The mixture A₅B in a two-dimensional trap, with Coulomb forces

Five bosons A of mass 1 and one particle B of mass 3 move in ℝ², each with p²/2m + ½mx² (ħ = ω = 1). A pair at distance r has V = 0.5/r for AA and V = 1.5/r for AB. E is the ground-state energy.

Bounds, including those on the pairs' levels, are rounded outwards (lower ones down, upper ones up). The gap and its percentage come from the printed numbers.

The total mass is 5 + 3 = 8. Post's identity makes H − 1 a sum of pair terms ½wp² + ½kr² + V, with k = mm′/8 and w = (m + m′)²/(8mm′). Bazley's projection certifies their levels.
pair | number | k | w | √(wk) | first order | level ≥
AA | 10 | 1/8 | 1/2 | 0.2500 | 0.2500 + 0.6267 | 0.6799
AB | 5 | 3/8 | 2/3 | 0.5000 | 0.5000 + 2.3025 | 1.8403
So E ≥ 1 + 10 × 0.6799 + 5 × 1.8403 = 17.0005.

The internal kinetic energy of A₅ can be reshared, since any normalized mix of pᵢ − P/N, pⱼ − P′/N′ and two species' relative momentum is conjugate to r, with P and P′ their total momenta. A share s from N bosons of total mass M gives like pairs w = 4s/M, and n unlike pairs √w = Σ√(s(N − 1)²/Mn) + √((M + M′)²/8MM′n). A gives 0.61 (was 5/8) to AA and 0.39 (was 3/8) to AB (0.33 s to optimize).
pair | w, rounded down | √(wk) | first order | level ≥
AA | 0.61 × 4/5 ≥ 0.48800 | 0.2470 | 0.2470 + 0.6305 | 0.6775
AB | [√(0.39 × 16/25) + √(8/75)]² ≥ 0.68260 | 0.5059 | 0.5059 + 2.2889 | 1.8451
Now E ≥ 1 + 10 × 0.6775 + 5 × 1.8451 = 17.0005.

From above take exp(−½Σar²), with a = 0.068 for AA and 0.098 for AB. A pair has ⟨r²⟩ = R and ⟨1/r⟩ = √(π/R), where R is its resistance in a network of conductances a. Modes within A have stiffness 5 × 0.068 + 1 × 0.098 = 0.438. Energies are rounded up.
pair | R | (1/2)a(1/m + 1/m′) | (1/2)kR | ⟨V⟩ | all such pairs
AA | 2/0.438 ≈ 4.566 | 0.0680 | 0.2854 | 0.4148 | 7.6820
AB | (4/5)/0.438 + 1/0.4900 ≈ 3.8673 | 0.0654 | 0.7252 | 1.3520 | 10.7130
With the centre of mass, E ≤ 19.3950.

So 17.0005 ≤ E ≤ 19.3950. The gap 2.3945 is 22% of the trial state's Σ|⟨V⟩| = 10.9, and resharing gained nothing. Gaussians of the unrounded widths overshoot the reshared levels by totals of 0.7613 for AA and 1.6018 for AB, leaving 0.0314 for the trial state's extra kinetic energy and rounding.

Scaling every V gives:
V for AB | A's share to AB | Post | reshared | upper
0.3/r | 0.34 | 9.058 | 9.059 | 9.282
6/r | 0.38 | 35.052 | 35.051 | 45.062